Covering a molecule with small reduced density matrices: 7 electrons in 6 orbitals of the radical CN1[CH][SiH]1N with its N2–C3 bond stretched to 2.00 Å

The radical C₂H₇N₂Si (SMILES CN1[CH][SiH]1N, with its heavy atoms numbered from the left), with its N2–C3 bond stretched from 1.40 to 2.00 Å. Bond lengths in Å: C3–Si 1.86. We keep 7 electrons in 6 localized ROHF/6-31G* orbitals of the doublet, and freeze the other 40. Filled in the mean field: 1 = σ(C3–Si), 2 = σ(N2–C3), 3 = sp(N2). Half filled: 4 = sp(C3). Empty: 5 = σ*(N2–C3), 6 = σ*(C3–Si).

H = Σ h_pq E_pq + ½ Σ (pq|rs)(E_pq E_rs − δ_qr E_ps), where E_pq = a_p†a_q + b_p†b_q, and a and b annihilate up and down electrons. Our bounds are for this finite model, defined by these rounded integrals, with h_pq = h_qp, (pq|rs) = (qp|rs) = (rs|pq) and all others zero. Repulsion integrals under 12 were replaced by their mean field. All energies are in millihartree.
h11 = −2917, h22 = −3052, h33 = −2829, h44 = −2519, h55 = −2645, h66 = −1900, h12 = −222, h13 = −6, h14 = −48, h15 = 164, h16 = −237, h23 = −162, h24 = −3, h25 = −56, h26 = −88, h34 = −15, h35 = −102, h36 = −46, h45 = 52, h46 = 13, h56 = −23
(11|11) = 623, (11|22) = 373, (11|33) = 248, (11|44) = 472, (11|55) = 427, (11|66) = 454, (22|22) = 547, (22|33) = 458, (22|44) = 364, (22|55) = 495, (22|66) = 343, (33|33) = 691, (33|44) = 254, (33|55) = 415, (33|66) = 272, (44|44) = 561, (44|55) = 435, (44|66) = 358, (55|55) = 527, (55|66) = 356, (66|66) = 416
(12|12) = 25, (14|14) = 59, (15|15) = 39, (16|16) = 85, (23|23) = 34, (24|24) = 12, (25|25) = 153, (26|26) = 15, (34|34) = 16, (35|35) = 28, (45|45) = 26, (46|46) = 20, (56|56) = 18
(11|12) = 22, (11|16) = 92, (11|25) = −103, (11|34) = 34, (11|35) = 19, (11|56) = −16, (22|12) = 32, (22|15) = −46, (22|16) = 28, (22|23) = 30, (22|25) = 61, (22|26) = 30, (22|34) = −12, (22|35) = 24, (22|36) = 13, (22|45) = −15, (33|15) = −37, (33|23) = 27, (33|25) = 150, (33|26) = 29, (33|34) = −67, (33|36) = 19, (33|45) = −13, (33|56) = 27, (44|12) = 12, (44|14) = 48, (44|16) = 89, (44|25) = −106, (44|34) = 38, (44|35) = 17, (44|46) = −25, (44|56) = −15, (55|12) = 18, (55|15) = −28, (55|16) = 72, (55|23) = 18, (55|26) = 31, (55|35) = 18, (55|46) = −18, (66|12) = 26, (66|14) = −18, (66|15) = −18, (66|16) = 23, (66|25) = −39, (66|34) = 16, (66|35) = 12, (66|56) = −13
(12|15) = −28, (12|56) = −14, (14|16) = 13, (15|26) = −12, (15|45) = 12, (15|56) = 15, (16|25) = −50, (16|46) = −18, (23|35) = 26, (24|45) = −16, (25|26) = 13, (25|34) = −37, (25|46) = 12, (25|56) = 31

We want to raise a lower bound on the energy E of the lowest doublet by treating small clusters of orbitals exactly. Which clusters should they be, and how much does it matter that they agree where they overlap? The variational 2-RDM (two-electron reduced density matrix) lower bound, or bootstrap, is a semidefinite program. Its unknowns are the one- and two-body moments (expectation values), and it minimizes ⟨H⟩ under conditions that the true state meets. The moments that it finds, the minimizer, need not be those of any state. They can be taken real, and averaged over spin rotations. For an open shell, averaging over rotations makes the program smaller but the bound weaker. We start with the sum rules ⟨N⟩ = 7, ⟨E_pq N⟩ = 7⟨E_pq⟩ and ⟨S²⟩ = ¾, and with ⟨O†O⟩ ≥ 0 for every O that removes two electrons (the P condition), adds two (Q) or moves one (G). At each step we try several further conditions, and keep the cheapest that gains at least three quarters as much as the best.

For orbital 1, say, α1 = a1†a1, β1 = b1†b1, α1′ = 1 − α1, n1 = E11, and m1 = 2 − n1. A configuration lists the number of electrons in each orbital. The upper bound comes from a trial state, here the lowest doublet eigenvector, at −12007.035. Its main configurations, with their weights rounded down, are 222100 94.4%, 202120 2.6%, 212110 0.76%, 112111 0.41%, 211210 0.31%, 022102 0.25%. Numbers are computed in floating point unless they are called proved. Proved bounds are rounded outwards. Unproved energies and gains can be off by 1 in their last digit, as we round them so that they add up. Working uses the printed numbers, an expectation value given without working uses the unrounded moments, and a 0 may be a small number rounded.

Step 1. P, Q and G give −12013.935, which leaves a gap of 6.900. We show a few of the moments, rounded, in units of 10⁻⁴. We mostly pick ones that differ a lot from the trial state's, or that a test below depends on.
moment | meaning | trial state | minimizer
m1n5 | holes in σ(C3–Si) times electrons in σ*(N2–C3) | 154 | 337
m2n5 | holes in σ(N2–C3) times electrons in σ*(N2–C3) | 1324 | 1540
m3n6 | holes in sp(N2) times electrons in σ*(C3–Si) | 3 | 131
n5n6 | electrons in σ*(N2–C3) times electrons in σ*(C3–Si) | 63 | 262
E52 | an electron from σ(N2–C3) to σ*(N2–C3) | −362 | −348
E61² | a pair from σ(C3–Si) to σ*(C3–Si) | −1043 | −1345
E42E54 | electrons from σ(N2–C3) to sp(C3) and from sp(C3) to σ*(N2–C3) | 1305 | 1980
Against the trial state, the minimizer changes the terms of H that move no electrons by +11.32. Among the others, it saves most on moving an electron from σ(N2–C3) to σ*(N2–C3) (−3.58), then a pair from σ(C3–Si) to σ*(C3–Si) (−2.57), then two electrons from σ(N2–C3) and sp(N2) to sp(C3) and σ*(N2–C3) (−2.03).

Erdahl's T1 condition is ⟨O†O + OO†⟩ ≥ 0 for any sum O of products of three annihilators. The three-body terms cancel. T2 is like T1, but for products of a creator followed by two annihilators. The negative eigenvalues of the whole T1 matrix, over spin orbitals, add up to −1262 in those units, with most weight on products of the orbitals 245 (17%), 126 (7%), 156 (7%) and 145 (6%). Those of T2 add up to −6445, led by 5†25 (6%), 5†45 (6%), 4†25 (4%) and 5†16 (4%).

To find the numbered tests, we scan thousands of simple inequalities at the minimizer, and pick a few that it breaks, favouring short ones with a large estimated gain.

(1) This tests the amplitude for moving an electron from σ(N2–C3) to σ*(N2–C3) with the T2 operators u = a4†a2a5, v = b4†a2b2 and w = b4†a5b5, writing (u,v) for ⟨u†v + vu†⟩.
(u,u) = ⟨α2α4′α5 + α2′α4α5′⟩ = ⟨α5 + α2′α4 − α2′α5 − α4α5⟩ = 484 + 232 − 399 − 246 = 71
(v,v) = ⟨α2β2β4′ + α2′β2′β4⟩ = ⟨1 − α2′ − β2′ − β4 + α2′β2′ + α2′β4 + β2′β4⟩ = 10000 − 420 − 420 − 5030 + 310 + 186 + 232 = 4858
(w,w) = ⟨β4′α5β5 + β4α5′β5′⟩ = ⟨β4 − β4α5 − β4β5 + α5β5⟩ = 5030 − 235 − 246 + 414 = 4963
(u,v) = ⟨a5†b4†b2a4⟩ = 612
(u,w) = ⟨−a4†b5†b4a2⟩ = −612
(v,w) = ⟨a5†b5†b2a2⟩ = −1650
For O = 11u − v + w, (O,O) = 121(71) + 4858 + 4963 − 22(612) + 22(−612) − 2(−1650) = −5216, which is impossible. The trial state gives 5241.

(2) This tests the amplitude for moving an electron from σ(N2–C3) to σ*(N2–C3) with the T1 operators u = a2b4a5, v = a2b2a4 and w = a4a5b5.
(u,u) = ⟨α2β4α5 + α2′β4′α5′⟩ = ⟨α2′ − α2′β4 − α2′α5 + β4α5⟩ = 420 − 186 − 399 + 235 = 70
(v,v) = ⟨α2β2α4 + α2′β2′α4′⟩ = ⟨α4 + α2′β2′ − α2′α4 − β2′α4⟩ = 5030 + 310 − 232 − 186 = 4922
(w,w) = ⟨α4α5β5 + α4′α5′β5′⟩ = ⟨1 − α4 − α5 − β5 + α4α5 + α4β5 + α5β5⟩ = 10000 − 5030 − 484 − 484 + 246 + 235 + 414 = 4897
(u,v) = ⟨a5†b4†b2a4⟩ = 612
(u,w) = ⟨−a4†b5†b4a2⟩ = −612
(v,w) = ⟨a5†b5†b2a2⟩ = −1650
For O = 11u − v + w, (O,O) = 121(70) + 4922 + 4897 − 22(612) + 22(−612) − 2(−1650) = −5339, which is impossible. The trial state gives 5152.

We can ask that a few orbitals have a positive reduced density matrix, with only the electron numbers and spins that the other orbitals can complete. Its higher moments are new unknowns, shared with any other condition on those orbitals.
A condition's cost is its number of Lagrange multipliers: one for an equation or inequality, and r(r + 1)/2 for each spin block with r rows, which makes 2034 for P, Q and G. Its least eigenvalue is that of its matrix at the current minimizer, in the moments' units, with a row for each distinct product of operators. Its gain is the rise in the bound when we add it and solve again. A density matrix has a row for each allowed state. Higher moments are chosen to make the least eigenvalue as large as possible, even where kept conditions share them.
We rank the small sets of orbitals by an estimate of their gain, and try the leading ones and a few others.
condition | cost | least eigenvalue | gain
density matrix of {1,2,6} | 104 | −1.6 | 0.345
density matrix of {2,3,4} | 104 | −2.9 | 0.124
density matrix of {2,4,5} | 104 | −12 | 1.196
density matrix of {3,4,5} | 104 | −4.1 | 0.217
We keep the density matrix of {2,4,5}, and the gap falls to 5.704.

T2′ extends T2 by letting each of its two squares add its own single annihilators, on any of the same orbitals, to O. Braces limit O to some orbitals. Doublet or quartet limits O to that spin. Three-positivity is ⟨O†O⟩ ≥ 0 for every O with terms of degree one and three, with the three-body moments as new unknowns.
How much of that density matrix was needed? Each of these follows from it, and is tried in its place.
condition | cost | least eigenvalue | gain | part of its gain
T1 on {2,4,5} | 37 | −93 | 0.662 | 55%
quartet T2 on {2,4,5} | 45 | −37 | 0.120 | 10%
density matrices of {2,4}, {2,5} and {4,5} | 45 | −8.6 | 0.048 | 4%
T2′ on {2,4,5} | 606 | −150 | 0.992 | 83%
T1 on {2,4,5} plus T2′ on {2,4,5} | 643 | – | 0.992 | 83%
three-positivity on {2,4,5} | 1094 | −80 | 1.166 | 97%

Step 2.
moment | meaning | trial state | minimizer
m1n5 | holes in σ(C3–Si) times electrons in σ*(N2–C3) | 154 | 327
m1n6 | holes in σ(C3–Si) times electrons in σ*(C3–Si) | 169 | 307
n5n6 | electrons in σ*(N2–C3) times electrons in σ*(C3–Si) | 63 | 253
E52 | an electron from σ(N2–C3) to σ*(N2–C3) | −362 | −345
E61² | a pair from σ(C3–Si) to σ*(C3–Si) | −1043 | −1366

(3) This tests the amplitude for moving a pair from σ(C3–Si) to σ*(N2–C3) with the T2 operators u = b5†a1a6, v = b6†a1a6 and w = b1†a5a6.
(u,u) = ⟨α1β5′α6 + α1′β5α6′⟩ = ⟨α6 + α1′β5 − α1′α6 − β5α6⟩ = 97 + 88 − 85 − 81 = 19
(v,v) = ⟨α1α6β6′ + α1′α6′β6⟩ = ⟨α6 − α1′α6 + α1′β6 − α6β6⟩ = 97 − 85 + 68 − 59 = 21
(w,w) = ⟨β1′α5α6 + β1α5′α6′⟩ = ⟨1 − β1′ − α5 − α6 + β1′α5 + β1′α6 + α5α6⟩ = 10000 − 121 − 472 − 97 + 88 + 68 + 45 = 9511
(u,v) = ⟨b6†b5α1′ − b6†b5α6⟩ = 26 − 9 = 17
(u,w) = ⟨−a5†b5†b1a1⟩ = 478
(v,w) = ⟨−a5†b6†b1a1⟩ = 88
For O = 20u − 8v − w, (O,O) = 400(19) + 64(21) + 9511 − 320(17) − 40(478) + 16(88) = −4697, which is impossible. The trial state gives 7733.

An independent density matrix keeps its higher moments to itself, which matters only if it has two or more orbitals in common with another.
condition | cost | least eigenvalue | gain if independent | gain
density matrix of {1,2,5} | 104 | −1.6 | 0.296 | 0.520
density matrix of {1,2,6} | 104 | −1.5 | – | 0.373
density matrix of {1,5,6} | 104 | −1.7 | – | 0.609
density matrix of {2,4,6} | 104 | −0.91 | 0.023 | 0.043
density matrix of {3,4,5} | 104 | −0.39 | 0.011 | 0.012
We keep the density matrix of {1,5,6}, and the gap falls to 5.095.

Step 3.
moment | meaning | trial state | minimizer
m1 | holes in σ(C3–Si) | 164 | 239
n6 | electrons in σ*(C3–Si) | 123 | 188
m3n6 | holes in sp(N2) times electrons in σ*(C3–Si) | 3 | 95
E52 | an electron from σ(N2–C3) to σ*(N2–C3) | −362 | −360
E61² | a pair from σ(C3–Si) to σ*(C3–Si) | −1043 | −1271

The negative eigenvalues of T1 add up to −789, led by 156 (14%), 245 (9%), 356 (9%) and 146 (8%). Those of T2 add up to −3804, led by 2†16 (4%), 1†15 (4%), 5†16 (3%) and 5†25 (3%).

condition | cost | least eigenvalue | gain if independent | gain
density matrix of {1,2,4} | 104 | −1.1 | 0.195 | 0.217
density matrix of {1,2,5} | 104 | −0.89 | 0.198 | 0.572
density matrix of {1,2,6} | 104 | −1.1 | 0.228 | 0.290
density matrix of {1,4,6} | 104 | −1.5 | 0.188 | 0.275
We keep the density matrix of {1,2,5}, and the gap falls to 4.523.

In one more step we solve with 4 conditions, but the one that we would keep narrows the gap by only 5%. We stop without it.

These three additions cost 312. Leaving out each addition in turn would lose 1.561, 0.661 and 0.572. For comparison, P, Q and G would leave 3.589 with the density matrices of all triples at a cost of 2080, or 2.427 with all of T1 at a cost of 2695, or 0.267 with all of T2′ at a cost of 30201.

For the member of the multiplet with Sz = S, which S₊ annihilates, instead of the average over rotations, P, Q and G alone would cost 5772 and leave an energy gap of 3.271.

For the conditions that we kept, the Lagrange multipliers write H as a constant plus terms with nonnegative expectation values (a sum-of-squares certificate, too long to print). Rounding them and the trial state, checking in exact arithmetic and rounding the result outwards proves −12011.558 ≤ E ≤ −12007.034.
Evaluating the certificate in the trial state shows where the remaining gap is, rounded so as to add up: 0.325 in P, 0.758 in Q, 2.582 in G, 0.313 in the density matrix of {2,4,5}, 0.321 in the density matrix of {1,5,6} and 0.224 in the density matrix of {1,2,5}.